Bottom of the lowest band, from local energies, in an orthorhombic lattice with space group P222

A particle in the infinite continuum has H = −∇² + V, where

V = −0.8 C₁ + C₂ − 0.8 C₃ + C₄
C₁ = cos x
C₂ = cos z
C₃ = cos x cos y
C₄ = sin x sin y sin z

The coordinates are the phases bᵢ·r of the cell's reciprocal basis, so ∇² = ∂x² + 1.5∂y² + 2∂z², with energies in units of ħ²b₁²/2m. Reciprocal vectors G = (h, j, l) have integer entries, and |G|² = h² + 1.5j² + 2l². Bound the least energy E₀, which is measured from V's mean.

Bounds are rounded outwards (lower ones down, upper ones up). Percentages come from the printed numbers.

Term by term V ≥ −(0.8×1 + 1×1 + 0.8×1 + 1×1) = −3.6, and subdividing the cell proves V ≥ v = −2.61. To improve on E₀ ≥ −2.61, write H = (∇ + ∇S)†·(∇ + ∇S) + ε, with S real and periodic. Here ε = V + ∇²S − |∇S|² is the local energy of exp(−S). The first term is nonnegative and annihilates exp(−S), so min ε ≤ E₀ ≤ max ε (Barta).

Build S from C₁, C₂, C₃ and C₄. Each symmetrized wave C below has −∇²C = tC, so its coefficient in ∇Cᵢ·∇Cⱼ is that in CᵢCⱼ times (tᵢ + tⱼ − t)/2.

wave | t | size at most
C₁ | 1 | 1
C₂ | 2 | 1
C₃ | 2.5 | 1
C₄ | 4.5 | 1
C₅ = cos y | 1.5 | 1
C₆ = cos x cos z | 3 | 1
C₇ = cos 2x | 4 | 1
C₈ = cos x cos y cos z | 4.5 | 1
C₉ = cos 2x cos y | 5.5 | 1
C₁₀ = cos 2y | 6 | 1
C₁₁ = sin 2x sin y sin z | 7.5 | 1
C₁₂ = cos 2z | 8 | 1
C₁₃ = cos 2x cos 2y | 10 | 1
C₁₄ = sin x sin y sin 2z | 10.5 | 1
C₁₅ = sin 2x sin 2y sin z | 12 | 1
C₁₆ = cos 2x cos 2z | 12 | 1
C₁₇ = cos 2y cos 2z | 14 | 1
C₁₈ = cos 2x cos 2y cos 2z | 18 | 1

C₁² = 1/2 + (1/2) C₇, so |∇C₁|² = 1/2 − (1/2) C₇
C₁C₂ = C₆, so ∇C₁·∇C₂ = 0
C₁C₃ = (1/2) C₅ + (1/2) C₉, so ∇C₁·∇C₃ = (1/2) C₅ − (1/2) C₉
C₁C₄ = (1/2) C₁₁, so ∇C₁·∇C₄ = −(1/2) C₁₁
C₂² = 1/2 + (1/2) C₁₂, so |∇C₂|² = 1 − C₁₂
C₂C₃ = C₈, so ∇C₂·∇C₃ = 0
C₂C₄ = (1/2) C₁₄, so ∇C₂·∇C₄ = −C₁₄
C₃² = 1/4 + (1/4) C₇ + (1/4) C₁₀ + (1/4) C₁₃, so |∇C₃|² = 5/8 + (1/8) C₇ − (1/8) C₁₀ − (5/8) C₁₃
C₃C₄ = (1/4) C₁₅, so ∇C₃·∇C₄ = −(5/8) C₁₅
C₄² = 1/8 − (1/8) C₇ − (1/8) C₁₀ − (1/8) C₁₂ + (1/8) C₁₃ + (1/8) C₁₆ + (1/8) C₁₇ − (1/8) C₁₈, so |∇C₄|² = 9/16 − (5/16) C₇ − (3/16) C₁₀ − (1/16) C₁₂ − (1/16) C₁₃ − (3/16) C₁₆ − (5/16) C₁₇ + (9/16) C₁₈

For S = s₁C₁ + s₂C₂ + s₃C₃ + s₄C₄, ε has mean −0.5 s₁² − s₂² − 0.625 s₃² − 0.5625 s₄², and its terms include C₁ times −0.8 − s₁, C₂ times 1 − 2 s₂, C₃ times −0.8 − 2.5 s₃ and C₄ times 1 − 4.5 s₄.

The coefficients −0.8, 0.5, −0.32 and 2/9 would make ∇²S cancel V. Tuned for a term-by-term estimate, S = −0.069 C₁ + 0.39 C₂ − 0.32 C₃ + 0.22 C₄ gives
ε = −0.2457055 − 0.731 C₁ + 0.22 C₂ + 0.01 C₄ − 0.02208 C₅ + 0.0047055 C₇ + 0.02208 C₉ + 0.021875 C₁₀ − 0.01518 C₁₁ + 0.155125 C₁₂ + 0.067025 C₁₃ + 0.1716 C₁₄ − 0.088 C₁₅ + 0.009075 C₁₆ + 0.015125 C₁₇ − 0.027225 C₁₈.
The waves add up to at most 1.5801 in size, so E₀ ≥ −1.826.

Tuned for the true minimum, S = −0.36 C₁ + 0.35 C₂ − 0.29 C₃ + 0.15 C₄ gives
ε = −0.25251875 − 0.44 C₁ + 0.3 C₂ − 0.075 C₃ + 0.325 C₄ − 0.1044 C₅ + 0.06131875 C₇ + 0.1044 C₉ + 0.01473125 C₁₀ − 0.054 C₁₁ + 0.12390625 C₁₂ + 0.05396875 C₁₃ + 0.105 C₁₄ − 0.054375 C₁₅ + 0.00421875 C₁₆ + 0.00703125 C₁₇ − 0.01265625 C₁₈.
At (0, π/2, π), ε ≈ −0.866, and subdivision proves −0.932 ≤ ε ≤ 0.82 everywhere.

Since min ε is concave in S, it can be maximized numerically, and then proved by subdivision. The listed waves join S in order of their terms' sizes in the last ε above. The shortfall is measured from the upper end of −0.5979 ≤ E₀ ≤ −0.5978, which Ritz's method and a Schur complement give in 496 fully symmetric functions (the ground state is positive, so it has that symmetry).

waves in S | rounded coefficients of C₁, C₂, C₃, C₄ | E₀ ≥ | relative shortfall | time
C₁, C₂, C₃ and C₄ | −0.36, 0.35, −0.30, 0.16 | −0.930 | 56% | 0.2 s
+ C₁₂, C₁₄ | −0.37, 0.44, −0.30, 0.17 | −0.845 | 41% | 0.2 s
+ C₅, C₇, C₉ | −0.62, 0.43, −0.23, 0.18 | −0.733 | 23% | 0.4 s
+ C₁₀, C₁₁, C₁₃, C₁₅, C₁₈ | −0.63, 0.44, −0.25, 0.19 | −0.679 | 14% | 1.3 s
+ C₆, C₈, C₁₆, C₁₇ | −0.62, 0.43, −0.24, 0.20 | −0.674 | 13% | 1.7 s
+ 18 more from the previous row's ε | −0.70, 0.46, −0.26, 0.21 | −0.622 | 4.0% | 1.2 s

The dual of the first row minimizes the energy over densities subject only to the uncertainty relation ⟨−∇²⟩ ≥ (1/4) ⟨C₁⟩²/⟨1/2 − (1/2) C₇⟩ and those for other mixtures of C₁, C₂, C₃ and C₄. These means are uncertified:

mean of | relaxed density | ground state
C₁ | 0.67 | 0.58
C₂ | −0.51 | −0.41
C₃ | 0.38 | 0.22
C₄ | −0.041 | −0.037
−∇² | 0.46 | 0.49

Second-order perturbation theory gives −0.8²×(1/2)/1 − 1²×(1/2)/2 − 0.8²×(1/4)/2.5 − 1²×(1/8)/4.5 ≈ −0.6618, which is provably too low, by about 11% of |E₀|.